Particular solutions in a convex hexagon

The vertices are A(0, 0), B(2, 0), C(4, 1), D(4, 2), E(1, 3) and F(0, 2), anticlockwise. Enclose the lowest eigenvalues of the continuum −∇² with hard walls.

Bounds are rounded outwards (lower ones down, upper ones up), and the relative error ε is rounded up.

In polar coordinates about a corner, with θ = 0 on the next side and continuous across the polygon, write [ν] = J_ν(1.51r) sin νθ. If ν is a multiple of 180°/angle, this vanishes on both adjacent sides. The sum u of the terms below solves −∇²u = 1.51²u exactly, and is fitted to be small on the walls. Every fit starts from an accurate finite-element estimate of the level.

corner | angle | terms | r, θ at (1.6, 1.4) | value there
A | 90° | −3.05[2] + 1.97[4] | 2.126, 41.2° | −1.3768
B | 153.43° | 0.39[1.173] + 0.79[2.346] − 2.57[3.519] | 1.456, 79.4° | 0.4154
C | 116.57° | −0.34[1.544] + 7.61[3.088] + 0.78[4.633] | 2.433, 80.5° | −2.8521
D | 108.43° | 1.67[1.660] + 7.61[3.320] | 2.474, 32.5° | 3.0794
E | 116.57° | 0.7[1.544] + 4.58[3.088] − 5.3[4.633] | 1.709, 65.6° | 0.1465
F | 135° | 1.74[4/3] + 1.37[8/3] − 8.86[4] | 1.709, 69.4° | 1.5912

side | u at its midpoint, corner by corner | proved bound on its size along the side
AB | −1.171 − 0.064 + 1.924 − 0.685 = 0.004 | 0.022
BC | 0.2484 − 0.6744 − 2.5719 + 2.9935 = −0.0044 | 0.019
CD | 1.1657 − 0.3497 − 1.7863 + 0.9730 = 0.0027 | 0.0084
DE | 0.2051 + 0.3798 + 1.4532 − 2.0380 = 0.0001 | 0.011
EF | −0.8294 + 0.2506 − 0.8538 + 1.4419 = 0.0093 | 0.016
FA | −0.9623 − 0.6846 + 0.7041 + 0.9475 = 0.0047 | 0.0086

On the disc of radius 1.3 about (1.6, 1.4), the angular mean of u is 1.004 J₀(1.51r), whose square integrates to 1.004²π×1.3²(J₀² + J₁²), with J₀ = 0.245 and J₁ = 0.579 at the rim. So ‖u‖ ≥ 1.45. Then ε = (wall maximum)√area/‖u‖ ≤ 0.022√9/1.45 ≤ 0.046, and Moler–Payne puts a level between 1.51²/(1 ± ε), in [2.17, 2.40]. It is λ₁, since finite elements prove λ₂ ≥ 4.73. Longer sums, with the wavenumber refitted, give:

terms | relative error ε | lower | upper | time
24 | 0.00048 | 2.2947 | 2.2971 | 0.3 s
32 | 3.4×10⁻⁵ | 2.29582 | 2.29599 | 0.4 s
40 | 1.9×10⁻⁶ | 2.2958997 | 2.2959085 | 0.5 s
48 | 2.8×10⁻⁷ | 2.2959034 | 2.2959048 | 0.5 s

With one corner left out and all 40 terms placed at the others, ε is 0.023 without B (ν = 1.173), 0.013 without F (ν = 4/3), 0.0073 without E (ν = 1.544), 0.0030 without C (ν = 1.544), 0.0018 without D (ν = 1.660) and 1.8×10⁻⁵ without A (ν = 2).

Higher levels are enclosed in the same way, and numbered by finite-element bounds on their neighbours.

level | the one before ≤ | the next ≥ | ε, 48 terms | enclosure
2 | 2.30 | 6.47 | 2.1×10⁻⁶ | 4.767364 to 4.767385
3 | 4.77 | 7.96 | 6.0×10⁻⁷ | 6.5371160 to 6.5371239
4 | 6.54 | 10.2 | 2.9×10⁻⁶ | 8.066684 to 8.066732